Ternary alloy on the simple cubic lattice: how to share the energy among clusters

The infinite simple cubic lattice consists of the integer points (x, y, z), with metric R² = x² + y² + z². Each site holds an atom X, Y or Z. An X or Y has the energy −μ, and a pair of them has V, labelled by its symmetry class and species. Z has no energy.

class | R² | example | pairs per site
1 | 1 | (0,0,0) to (1,0,0) | 3
2 | 2 | (0,0,0) to (1,1,0) | 6

Bound the ground-state energy per site, E₀, for (V₁_XX, V₁_YY, V₁_XY, V₂_XX, V₂_YY, V₂_XY, μ_X, μ_Y) = (4, 1, −3, 1, 2, −1, 8, 3), (5, 1, 2, 3, 1, 1, 20, 15) and (4, −4, −2, 4, 4, 1, 9, 7).

With θ and P the fractions of sites and of ordered pairs that hold those species, the energy per site is E = 3V₁_XX P₁_XX + 3V₁_YY P₁_YY + 6V₁_XY P₁_XY + 6V₂_XX P₂_XX + 6V₂_YY P₂_YY + 12V₂_XY P₂_XY − μ_X θ_X − μ_Y θ_Y. If a cluster's energy ε averages to E over its symmetry images, then E₀ ≥ min ε. Equal shares divide each coefficient by the number of such terms in the cluster. Optimized shares, from a linear program, move weight between terms that are congruent under the lattice's symmetries. Consistent marginals also allow differences of congruent products that are not in H, which average to zero too. Every bound is checked exactly on all states. The clusters need not be nested, and a site's letter also stands for its value.

sites | cluster | terms in θ_X, θ_Y, P₁_XX, P₁_YY, P₁_XY, P₂_XX, P₂_YY, P₂_XY | states up to symmetry
4 | a (0,0,0), b (1,0,0), c (0,1,0), d (1,1,0) | 4, 4, 4, 4, 8, 2, 2, 4 | 21
7 | a (0,0,−1), b (0,−1,0), c (−1,0,0), d (0,0,0), e (1,0,0), f (0,1,0), g (0,0,1) | 7, 7, 6, 6, 12, 12, 12, 24 | 168
8 | a (0,0,0), b (1,0,0), c (0,1,0), d (1,1,0), e (0,0,1), f (1,0,1), g (0,1,1), k (1,1,1) | 8, 8, 12, 12, 24, 12, 12, 24 | 267

The 4-site cluster can be checked by hand. The table below lists its states up to symmetry, with their sums of the terms in θ_X, θ_Y, P₁_XX, P₁_YY, P₁_XY, P₂_XX, P₂_YY, P₂_XY, and their energies.
For (4, 1, −3, 1, 2, −1, 8, 3), equal shares for (θ_X, θ_Y, P₁_XX, P₁_YY, P₁_XY, P₂_XX, P₂_YY, P₂_XY) are (−2, −3/4, 3, 3/4, −9/4, 3, 6, −3), which gives ε₁ ≥ −49/4.
For (5, 1, 2, 3, 1, 1, 20, 15), equal shares are (−5, −15/4, 15/4, 3/4, 3/2, 9, 3, 3), which gives ε₂ ≥ −29/4.
For (4, −4, −2, 4, 4, 1, 9, 7), equal shares are (−9/4, −7/4, 3, −3, −3/2, 12, 12, 3), which gives ε₃ ≥ −29/4.

abcd | sums of its terms | 4ε₁ | 4ε₂ | 4ε₃
ZZZZ | 0, 0, 0, 0, 0, 0, 0, 0 | 0 | 0 | 0
ZZZX | 1, 0, 0, 0, 0, 0, 0, 0 | −8 | −20 | −9
ZZZY | 0, 1, 0, 0, 0, 0, 0, 0 | −3 | −15 | −7
ZZXX | 2, 0, 1, 0, 0, 0, 0, 0 | −4 | −25 | −6
ZZXY | 1, 1, 0, 0, 1, 0, 0, 0 | −20 | −29 | −22
ZZYY | 0, 2, 0, 1, 0, 0, 0, 0 | −3 | −27 | −26
ZXXZ | 2, 0, 0, 0, 0, 1, 0, 0 | −4 | −4 | 30
ZXXX | 3, 0, 2, 0, 0, 1, 0, 0 | 12 | 6 | 45
ZXXY | 2, 1, 0, 0, 2, 1, 0, 0 | −25 | −7 | 11
ZXYZ | 1, 1, 0, 0, 0, 0, 0, 1 | −23 | −23 | −4
ZXYX | 2, 1, 1, 0, 1, 0, 0, 1 | −28 | −22 | −7
ZXYY | 1, 2, 0, 1, 1, 0, 0, 1 | −32 | −29 | −29
ZYYZ | 0, 2, 0, 0, 0, 0, 1, 0 | 18 | −18 | 34
ZYYX | 1, 2, 0, 0, 2, 0, 1, 0 | −8 | −26 | 13
ZYYY | 0, 3, 0, 2, 0, 0, 1, 0 | 21 | −27 | 3
XXXX | 4, 0, 4, 0, 0, 2, 0, 0 | 40 | 52 | 108
XXXY | 3, 1, 2, 0, 2, 1, 0, 1 | −21 | 15 | 38
XXYY | 2, 2, 1, 1, 2, 0, 0, 2 | −49 | −16 | −20
XYYX | 2, 2, 0, 0, 4, 1, 1, 0 | −22 | 2 | 40
XYYY | 1, 3, 0, 2, 2, 0, 1, 1 | −17 | −23 | −6
YYYY | 0, 4, 0, 4, 0, 0, 2, 0 | 48 | −24 | 20

For (4, 1, −3, 1, 2, −1, 8, 3), take species Y where y + z ≡ 0 mod 2; otherwise species X (2-site cell). Its moments (θ_X, θ_Y, P₁_XX, P₁_YY, P₁_XY, P₂_XX, P₂_YY, P₂_XY) are (1/2, 1/2, 1/6, 1/6, 1/3, 1/6, 1/6, 1/3), so E₀ ≤ −10. The table gives a lowest state of each cluster under equal shares, and its lower bounds. Gaps, in brackets, are relative to the ordering energy (a uniformly random configuration’s energy minus this one’s), −10/3 + 10 = 20/3. Consistent marginals gain nothing over optimized shares on these clusters. An entry “same” repeats the bound to its left.

sites | lowest state | equal | optimized
4 | XXYY | −49/4 (34%) | same
7 | XXYYYXX | −90/7 (43%) | −10
8 | XXYYYYXX | −10 | same

So E₀ = −10. On 7 sites equal shares pick XXYYYXX, which, averaged over the cluster's symmetries, gives ⟨aˣdʸ⟩ = 2/3 but ⟨aʸdˣ⟩ = 0 (aˣ is 1 if a holds X, and otherwise 0), although these are congruent.

For (5, 1, 2, 3, 1, 1, 20, 15), take species X at (0,0,0); species Z at (0,1,0); otherwise species Y, with periods (1,1,1), (1,−1,1), (−1,1,1) (4-site cell). Its moments are (1/4, 1/2, 0, 1/6, 1/6, 0, 1/6, 1/6), so E₀ ≤ −7. Gaps, in brackets, are relative to the ordering energy, −13/3 + 7 = 8/3. Consistent marginals gain nothing over optimized shares on these clusters.

sites | lowest state | equal | optimized
4 | ZZXY | −29/4 (9.4%) | same
7 | XYYZYYX | −58/7 (48%) | −7
8 | ZXYYYYXZ | −7 | same

So E₀ = −7. On 7 sites equal shares pick XYYZYYX, which gives ⟨dˣ⟩ = 0 but ⟨aˣ⟩ = 1/3.

For (4, −4, −2, 4, 4, 1, 9, 7), take species Y at (0,0,0), (1,0,0); species X at (0,1,0), (1,0,1); otherwise species Z, with periods (2,0,0), (0,2,0), (0,0,2) (8-site cell). Its moments are (1/4, 1/4, 0, 1/12, 1/12, 0, 0, 1/12), so E₀ ≤ −5. Gaps, in brackets, are relative to the ordering energy, 5. Consistent marginals gain nothing over optimized shares on these clusters.

sites | lowest state | equal | optimized
4 | ZXYY | −29/4 (45%) | same
7 | ZXYYYXZ | −67/7 (91%) | −43/8 (7.5%)
8 | ZZZXXZYY | −5 | same

So E₀ = −5. On 7 sites equal shares pick ZXYYYXZ, which gives ⟨dʸ⟩ = 1 but ⟨aʸ⟩ = 1/3.

The linear programs for the two largest clusters took 0.08 s on 7 sites and 0.1 s on 8 sites.